Is there a gap in a qubit chain with the move 011 ↔ 110?

Each site of an infinite chain has the states |0⟩, |1⟩, and H = Σhᵢ, where hᵢ acts on 3 consecutive sites as P₁ + (1/2)P₂, with orthogonal projectors on
P₁: 2|011⟩ − 3|110⟩
P₂: the span of |010⟩, |100⟩
Bound Δ, the infimum of the positive spectrum over all finite defects and domain walls between zero-energy states.

All bounds are rounded outwards (lower ones down, upper ones up). The percentage width comes from the printed bounds, as does the percentage after “at least”, which is rounded down.

The moves conserve the count N(1). Up to period 3, the repeating patterns on which no term acts are 0 and 1.

Upper bounds. H maps a finite defect in such patterns only to other shapes and positions of it, and any positive level among these is at least Δ (z is the Bloch phase per step, tried at ±1). A search of hundreds of defects for low levels gave these examples:
- …000 1 000… cannot move. On it H = 1.
- …000 11 000… only hops, in steps of 1. On it 26H = 39 − 12z − 12z⁻¹. At z = 1 this is 15/26.
- …111 0 111… only hops, in steps of 2. On it 13H = 13 − 6z − 6z⁻¹. At z = 1 this is 1/13.
- …000 111… reaches more than 1000 shapes. Keeping 3, 10, 40, 200, 1000 of them, always adding the narrowest neighbour (widths up to 4, 7, 10, 13, 17), and minimizing ⟨H²⟩/⟨H⟩, which ignores zero modes, gives Δ ≤ 0.397, 0.148, 0.0720, 0.0528, 0.0466.

On 4 sites, h₁+h₂ splits the strings on which it acts into connected classes:
0010 (and 4 more with this spectrum): 1/2
0011 0110 1100: [[8,−12,0], [−12,26,−12], [0,−12,31]]/26, characteristic polynomial 338x³ − 845x² + 487x − 16, eigenvalues 0.0349, 0.827, 1.64
0100: 1
0111 1101 (and 1 more with this spectrum): [[4,−6], [−6,9]]/13, eigenvalues 0, 1

On 5 sites, h₁+h₂+h₃ has these classes:
00010 (and 4 more with this spectrum): 1/2
00011 00110 01100 11000: [[8,−12,0,0], [−12,26,−12,0], [0,−12,39,−12], [0,0,−12,31]]/26, characteristic polynomial 676x⁴ − 2704x³ + 3365x² − 1349x + 48, eigenvalues 0.0393, 0.742, 1.21, 2.00
00100 (and 5 more with this spectrum): 1
00111 01101 11001: [[8,−12,0], [−12,26,−12], [0,−12,31]]/26, characteristic polynomial 338x³ − 845x² + 487x − 16, eigenvalues 0.0349, 0.827, 1.64
01011 01110 11010 (and 1 more with this spectrum): [[21,−12,0], [−12,26,−12], [0,−12,31]]/26, characteristic polynomial (x − 1)(676x² − 1352x + 363), eigenvalues (26 − √313)/26, 1, (26 + √313)/26
01111 11011 11110: [[4,−6,0], [−6,13,−6], [0,−6,9]]/13, eigenvalues 0, 7/13, 19/13
10111 11101: [[4,−6], [−6,9]]/13, eigenvalues 0, 1

Lower bounds. Let εₘ be the least nonzero level of m consecutive terms with open ends. Terms more than 2 apart commute, so their products are ≥ 0, and ‖h‖ ≤ 1. Squaring the block and adding its translates, as Knabe did, then gives Δ ≥ (mεₘ − 2²)/(m − 2), which no length below makes positive. More flexibly, a semidefinite program makes Σᵢⱼhᵢhⱼ/(m − |i − j|) − γΣhᵢ/m + Y⊗1 − 1⊗Y ≥ 0 on the block, where Y acts on the excited states of m − 1 terms, within each class of strings that they connect. Over all translates Y cancels and only distant products are missing, so H² ≥ γH and Δ ≥ γ.
m | largest matrix | εₘ ≥ | in the class of | unknowns in Y | γ | seconds
3 | 4 | 0.0349 | 00111 | 14 | fails (≈ −0.18) | 0.02
4 | 6 | 0.0359 | 001111 | 43 | 0.00822 | 0.09
5 | 10 | 0.0359 | 0011111 | 119 | 0.0180 | 0.2
6 | 15 | 0.0350 | 00111111 | 321 | 0.0398 | 0.4
7 | 21 | 0.0350 | 001111111 | 867 | 0.0413 | 0.8
8 | 35 | 0.0343 | 0011111111 | 2367 | 0.0437 | 4
9 | 56 | 0.0343 | 00111111111 | 6545 | 0.0443 | 31

What mattered at m = 7. Each version of that inequality is limited by a worst block state (uncertified), whose products at distance 0, 1, … add up to about the best γ, in units of its energy. With Y = 0 it has 30, 57, 5, 7, <1, 1, ≈0% of its energy on successive terms, whereas Y forces equal shares.
version | % of its energy in the leading parts of h | products by distance | γ
Y = 0 | P₂: 57, P₁: 43 | 0.717, −0.658, −0.193, 0.044, ≈0, 0.003, ≈0 | none
no products beyond distance 2 | P₁: 61, P₂: 39 | 0.804, −0.750, −0.076 | none
full | P₁: 57, P₂: 43 | 0.7855, −0.7960, 0.0150, 0.0293, 0.0046, 0.0026, 0.0004 | 0.0413

So 0.0443 ≤ Δ ≤ 0.0466, a width of 4.9% of the upper bound. The level ε₉ ≤ 0.0344, with 27, 59, 3, 8, 1, 2, <1, <1, ≈0% of its energy on successive terms, lies at least 22% below Δ: the ends put it inside the bulk gap.